Building the Kantorovich potential of three electrons on 6 sites of a square lattice

A finite lattice model has three electrons, at most one per site. The sites are A (0,0), B (1,0), C (0,2), D (1,2), E (2,2), F (0,3). The gate-screened pair energy 100(1/r − 1/√(r² + 9)) is rounded to w = 68, 41, 22, 18, 11, 10, 9 at squared distances r² = 1, 2, 4, 5, 8, 9, 10. The mean occupations are ρ = A 0.2, B 0.3, C 0.4, D 0.9, E 0.9, F 0.3. A plan is a mixture of configurations (lists of occupied sites) with these means, and V is the least mean repulsion of any plan. No quantum state with these occupations has less.

The pair energies are
   B  C  D  E  F
A 68 22 18 11 10
B    18 22 18  9
C       68 22 68
D          68 41
E             18

Given any potential u on the sites, call a configuration's repulsion minus its sum of u its net energy. If c is the lowest of the 20 net energies, averaging gives V ≥ c + Σ u_i ρ_i. Start from the potential of ρ less the one unit of charge nearest the site (its own first), rounded: u = A 27, B 35, C 70, D 104, E 76, F 46. The lowest is BCE, with c = 58 − 35 − 70 − 76 = −123, so V ≥ −123 + 219.7 = 96.7.

If every lowest configuration has at most k electrons in a set S, but ρ(S) > k, raising u on S by δ gains δ(ρ(S) − k), until a fuller configuration ties. Each step scans many sets for an S with a large gain. It lists the configurations that are lowest, then one that ties with them soonest and its present net energy.
1. S = CDEF has ρ = 2.5 but gets 2 from BCE. DEF has 3 there, at 127 − 104 − 76 − 46 = −99, so δ = 24. Now u = (27, 35, 94, 128, 100, 70), c = −171, V ≥ 108.7.
2. S = ABD has ρ = 1.4 but gets 1 from BCE, DEF. BDF has 2 there, at 72 − 35 − 128 − 70 = −161, so δ = 10. Now u = (37, 45, 94, 138, 100, 70), c = −181, V ≥ 112.7.
3. S = CD has ρ = 1.3 but gets 1 from BCE, BDF, DEF. CDE has 2 there, at 158 − 94 − 138 − 100 = −174, so δ = 7. Now u = (37, 45, 101, 145, 100, 70), c = −188, V ≥ 114.8.
4. S = ABDE has ρ = 2.3 but gets 2 from BCE, BDF, CDE, DEF. ADE has 3 there, at 97 − 37 − 145 − 100 = −185, so δ = 3. Now u = (40, 48, 101, 148, 103, 70), c = −194, V ≥ 115.7.
5. S = BDE has ρ = 2.1 but gets 2 from ADE, BCE, BDF, CDE, DEF. BDE has 3 there, at 108 − 48 − 148 − 103 = −191, so δ = 3. Now u = (40, 51, 101, 151, 106, 70), c = −200, V ≥ 116.

The lowest configurations can now be mixed into ρ, and such a plan attains the bound:
probability | configuration | repulsion | sum of u
0.3 | CDE | 68 + 22 + 68 = 158 | 358
0.2 | ADE | 18 + 11 + 68 = 97 | 297
0.2 | DEF | 68 + 41 + 18 = 127 | 327
0.1 | BCE | 18 + 18 + 22 = 58 | 258
0.1 | BDE | 22 + 18 + 68 = 108 | 308
0.1 | BDF | 22 + 9 + 41 = 72 | 272
Hence V = 0.3·158 + 0.2·97 + 0.2·127 + 0.1·58 + 0.1·108 + 0.1·72 = 116, which is 21 below the mean field, Σ_{i<j} w_ij ρ_i ρ_j = 137. Relative to that 21, the gap was 92% initially, 35% after step 1, 5.7% after step 3 and 1.4% after step 4.

Since c doesn't depend on ρ, the same u is a tangent bound for every other density:
charge moved | tangent bound | exact | an optimal plan
0.1 from A to B | 116 + 0.1·11 = 117.1 | 117.1 | 0.3 CDE + 0.2 BDE + 0.2 DEF + 0.1 ADE + 0.1 BCE + 0.1 BDF
0.2 from B to F | 116 + 0.2·19 = 119.8 | 120.6 | 0.4 DEF + 0.3 CDE + 0.1 ACE + 0.1 ADE + 0.1 BDF
0.2 from E to F | 116 − 0.2·36 = 108.8 | 109.6 | 0.3 BDF + 0.3 CDE + 0.2 DEF + 0.1 ACE + 0.1 ADE
0.4 from C to B | 116 − 0.4·50 = 96 | 97.8 | 0.5 BDE + 0.2 ADE + 0.1 BDF + 0.1 BEF + 0.1 DEF